Degenerate orbitals and ferromagnetism on a graph of nine sites and 16 bonds

N electrons have the one-particle Hamiltonian T for each spin, and a repulsion U > 0 on every site. Find the lowest eigenvalue E₀ and all ground states for
  (a) T = (c₁†c₂ + c₁†c₃ + c₂†c₃ + c₂†c₄ + c₂†c₅ + c₃†c₄ + c₃†c₅ + c₄†c₅ + c₄†c₆ + c₄†c₇ + c₅†c₆ + c₅†c₈ + c₆†c₇ + c₆†c₈ + c₇†c₉ + c₈†c₉ + h.c.); N = 2
  (b) T = (2c₁†c₂ + c₁†c₃ + 4c₂†c₃ + 4c₂†c₄ + 2c₂†c₅ + 4c₃†c₄ + 2c₃†c₅ + 2c₄†c₅ + 2c₄†c₆ + 2c₄†c₇ + 2c₅†c₆ + 4c₅†c₈ + 4c₆†c₇ + 2c₆†c₈ + 2c₇†c₉ + c₈†c₉ + h.c.) + 3c₇†c₇ − 3c₉†c₉; N = 2
  (c) T = (2c₁†c₂ + 2c₁†c₃ + 2c₂†c₃ + 2c₂†c₄ + 4c₂†c₅ + c₃†c₄ + 2c₃†c₅ + 2c₄†c₅ + c₄†c₆ + c₄†c₇ + c₅†c₆ + c₅†c₈ + c₆†c₇ + c₆†c₈ + c₇†c₉ + 2c₈†c₉ + h.c.) + 6c₂†c₂ + 3c₃†c₃ + 3c₅†c₅ + 3c₉†c₉; N = 2
  (d) T = (−c₁†c₂ − 2c₁†c₃ + 2c₂†c₃ + 2c₂†c₄ + 2c₂†c₅ + c₃†c₄ + c₃†c₅ + c₄†c₅ + c₄†c₆ − c₄†c₇ + c₅†c₆ + 2c₅†c₈ − c₆†c₇ + 2c₆†c₈ + c₇†c₉ + c₈†c₉ + h.c.) + 3c₁†c₁ + 3c₂†c₂ + 3c₈†c₈; N = 2

(a) With b = c₁ + c₂, c₁ + c₃, c₂ + c₃ + c₄ + c₅, c₄ + c₆ + c₇, c₅ + c₆ + c₈, c₇ + c₉, c₈ + c₉, Σ b†b has T's hoppings and the diagonal (2, 2, 2, 2, 2, 2, 2, 2, 2). So T = Σ b†b − 2Σ c†c, and as the squares and the repulsion are nonnegative, E₀ ≥ −2N = −4. Equality requires that no site is doubly occupied, and that all electrons are in orbitals that every b annihilates. These are spanned by
  φ₁ = (−1, 1, 1, −1, −1, 1, 0, 0, 0)
  φ₂ = (1, −1, −1, 1, 1, 0, −1, −1, 1)
Filling each with spin up reaches the bound. Sites 6 and 9 belong to one orbital each, so in a ground state each orbital has just one electron. Where two orbitals overlap, avoiding double occupancy then makes their spins symmetric (Mielke and Tasaki). Some of the overlaps link φ₁ and φ₂ at site 1, so the ground states are one multiplet of spin 1, at E₀ = −4.

(b) With b = 2c₁ + c₂, c₁ + c₃, 2c₂ + 2c₃ + 2c₄ + c₅, c₄ + 2c₆ + 2c₇, 2c₅ + c₆ + 2c₈, 2c₇ + c₉, c₈ + c₉, Σ b†b has T's hoppings and the diagonal (5, 5, 5, 5, 5, 5, 8, 5, 2). So T = Σ b†b − 5Σ c†c, and E₀ ≥ −5N = −10. The null orbitals are
  φ₁ = (−3, 6, 3, −8, −2, 4, 0, 0, 0)
  φ₂ = (1, −2, −1, 2, 2, 0, −1, −2, 2)
Sites 6 and 9 belong to one orbital each. Some of the overlaps link φ₁ and φ₂ at site 1, so the ground states are one multiplet of spin 1, at E₀ = −10.

(c) With b = c₁ + 2c₂, c₁ + 2c₃, 2c₂ + c₃ + c₄ + 2c₅, c₄ + c₆ + c₇, c₅ + c₆ + c₈, c₇ + c₉, c₈ + 2c₉, Σ b†b has T's hoppings and the diagonal (2, 8, 5, 2, 5, 2, 2, 2, 5). So T = Σ b†b − 2Σ c†c, and E₀ ≥ −2N = −4. The null orbitals are
  φ₁ = (−2, 1, 1, −1, −1, 1, 0, 0, 0)
  φ₂ = (10, −5, −5, 3, 6, 0, −3, −6, 3)
Sites 6 and 9 belong to one orbital each. Some of the overlaps link φ₁ and φ₂ at site 1, so the ground states are one multiplet of spin 1, at E₀ = −4.

(d) With b = c₁ − c₂, 2c₁ − c₃, 2c₂ + c₃ + c₄ + c₅, c₄ + c₆ − c₇, c₅ + c₆ + 2c₈, c₇ + c₉, c₈ + c₉, Σ b†b has T's hoppings and the diagonal (5, 5, 2, 2, 2, 2, 2, 5, 2). So T = Σ b†b − 2Σ c†c, and E₀ ≥ −2N = −4. The null orbitals are
  φ₁ = (1, 1, 2, −2, −2, 2, 0, 0, 0)
  φ₂ = (−1, −1, −2, −4, 8, 0, −4, −4, 4)
Sites 6 and 9 belong to one orbital each. Some of the overlaps link φ₁ and φ₂ at site 1, so the ground states are one multiplet of spin 1, at E₀ = −4.